Zero-point energy of ¹³³Cs¹⁰⁷Ag from local energies

The ¹Σ⁺ state of ¹³³Cs¹⁰⁷Ag, not rotating, is modelled in cm⁻¹ on the whole line by

H = −0.1643 d²/dx² + V, V = 11720y² + 100y³ + 700y⁴, y = 1 − e⁻ˣ < 1.

Here x = 0.76(r − 3.336) for a bond length r in Å, and the reduced mass 59.248 u gives the kinetic coefficient K = 0.1643. V was fitted to CCSD(T)/def2-TZVPP energies from 2.96 to 3.84 Å (rms error 0.4 cm⁻¹ about its unrounded minimum) and made to keep a single well outside that range; the rounded numbers define H.

Enclose the lowest eigenvalue E₀, and test the spectroscopic formulas for ¹³³Cs¹⁰⁷Ag against it. All claims are about this model, not about experiment.

Bounds, including any figure marked "at least", are rounded outwards (lower ones down, upper ones up). Slacks and percentages come from the printed numbers.

Expanding, V = 11720(x² − 0.9915x³ + 0.6303x⁴ + …). Perturbation theory then gives levels Y₀₀ + ωₑ(v + ½) − ωₑxₑ(v + ½)², with ωₑ = 2√(0.1643·11720) = 87.7632269, ωₑxₑ = 0.1474999 and Dunham's constant Y₀₀ = 0.0035021.

A Morse curve D(y − η)² has levels (2v + 1)√(KD)(1 − η) − K(v + ½)². With D = 11719.2 and η = −8.5×10⁻⁶, V minus that curve is about −8.467×10⁻⁷ − 0.1992y + 0.8y² + 100y³ + 700y⁴, which is at least −0.0028 (lowest at y = 0.021). So

E₀ ≥ √(0.1643·11719.2)·1.0000085 − 0.1643/4 − 0.0028 ≥ 43.836.

For A = d/dx + W(y), H = K A†A + U with U = V − KW² + K(1 − y)dW/dy, so E₀ ≥ min U. A linear W repeats the Morse comparison. A term wy² in W would cancel the 100y³ at w ≈ 1.14, and keeps U bounded below for |w| < √(700/0.1643) = 65.3. Take

W = −0.49574 + 267.11y + 1.14y²,
U ≈ 43.84579 + 0.0006938y − 2.625y² − 0.06047y³ + 699.8y⁴.

U has minima 43.84331 at y = −0.043 and 43.84336 at y = 0.043, so E₀ ≥ 43.8433. That removes 60% of the Morse bound's slack. It is still 0.0049 under the best upper bound below, 43.84822895. In an uncertified grid solution the discarded K⟨A†A⟩ accounts for under 10⁻⁵ cm⁻¹, and the rest is the mean of U above the bound.

From above, take φ = exp(−266.7x − 267.2e⁻ˣ). Integrating by parts, 534.4⟨yⁿ⁺¹⟩ = (1 − n)⟨yⁿ⟩ + n⟨yⁿ⁻¹⟩, so ⟨y⟩ = 0.001871, ⟨y²⟩ = 0.001871257485, ⟨y³⟩ = 3.5016×10⁻⁶ and ⟨y⁴⟩ = 1.04917×10⁻⁵. The kinetic energy is 0.1643·266.7/2, and

E₀ ≤ ⟨H⟩ ≈ 21.90940500 + 21.93113772 + 0.00035016 + 0.00734420, at most 43.8482371.

The local energy Hφ/φ ≈ 43.8599 − 10.34y² + 100y³ + 700y⁴ has variance σ² = 0.0010713. Also V ≥ 11700y², which puts E₁ above 131.1. Temple's inequality, E₀ ≥ ⟨H⟩ − σ²/(E₁ − ⟨H⟩), then lowers ⟨H⟩ by 0.0010713/(131.1 − 43.8482371) ≈ 0.00001228, to E₀ ≥ 43.8482248.

Now multiply φ by a polynomial F(y). Any positive ψ gives Barta's bound E₀ ≥ min Hψ/ψ, which is the factorization with W = −ψ′/ψ; a linear program chooses F for it. Temple's bound uses the F of lowest energy (Ritz's). Each slack is the distance below 43.84822895, relative to the anharmonic shift |E₀ − ωₑ/2| = 0.0334.

degree ≤ | Barta | slack | Temple | slack | Ritz (upper) | time
0 | 43.643 | 614% | 43.8482248 | 0.012% | 43.8482371 | 200 ms
2 | 43.837 | 34% | 43.8482255 | 0.010% | 43.8482306 | 400 ms
4 | 43.8426 | 17% | 43.84822893 | 6.0×10⁻⁵% | 43.84822896 | 500 ms
6 | 43.848129 | 0.30% | 43.84822894 | 3.0×10⁻⁵% | 43.84822895 | 700 ms
8 | 43.8482278 | 0.0034% | 43.84822894 | 3.0×10⁻⁵% | 43.84822895 | 1.3 s

Barta's certificate for degree ≤ 6 is F = 1 − 0.0041495y + 0.035766y² − 0.3466y³ − 2.262y⁴ − 1.639y⁵ + 3.24y⁶. Its local energy dips to 43.8481335 at y = −0.082, 43.8481302 at y = −0.005, 43.8481299 at y = 0.069, 190 at y = 0.950 and 834 at y = 1.000, while φ has an rms width of 0.043 in y. Sturm's theorem shows that neither F nor (H − 43.848129)(Fφ)/φ has a root with y ≤ 1.

Barta's bound passes Temple's for φ alone at degree 8. For ¹³³Cs¹⁰⁷Ag the best enclosure is 43.84822894 ≤ E₀ ≤ 43.84822895 cm⁻¹. Hence ωₑ/2 = 43.8816 is too high by at least 0.033, ωₑ/2 − ωₑxₑ/4 = 43.84474 is too low by at least 0.0034 and ωₑ/2 − ωₑxₑ/4 + Y₀₀ = 43.8482406 is too high by at least 1.1×10⁻⁵.

Gaps and ratios use the printed bounds unless stated. Intermediate decimals and uncertified values are each rounded from full precision. The final lower bound is the table's at degree 6, and the worked certificates are lower rungs.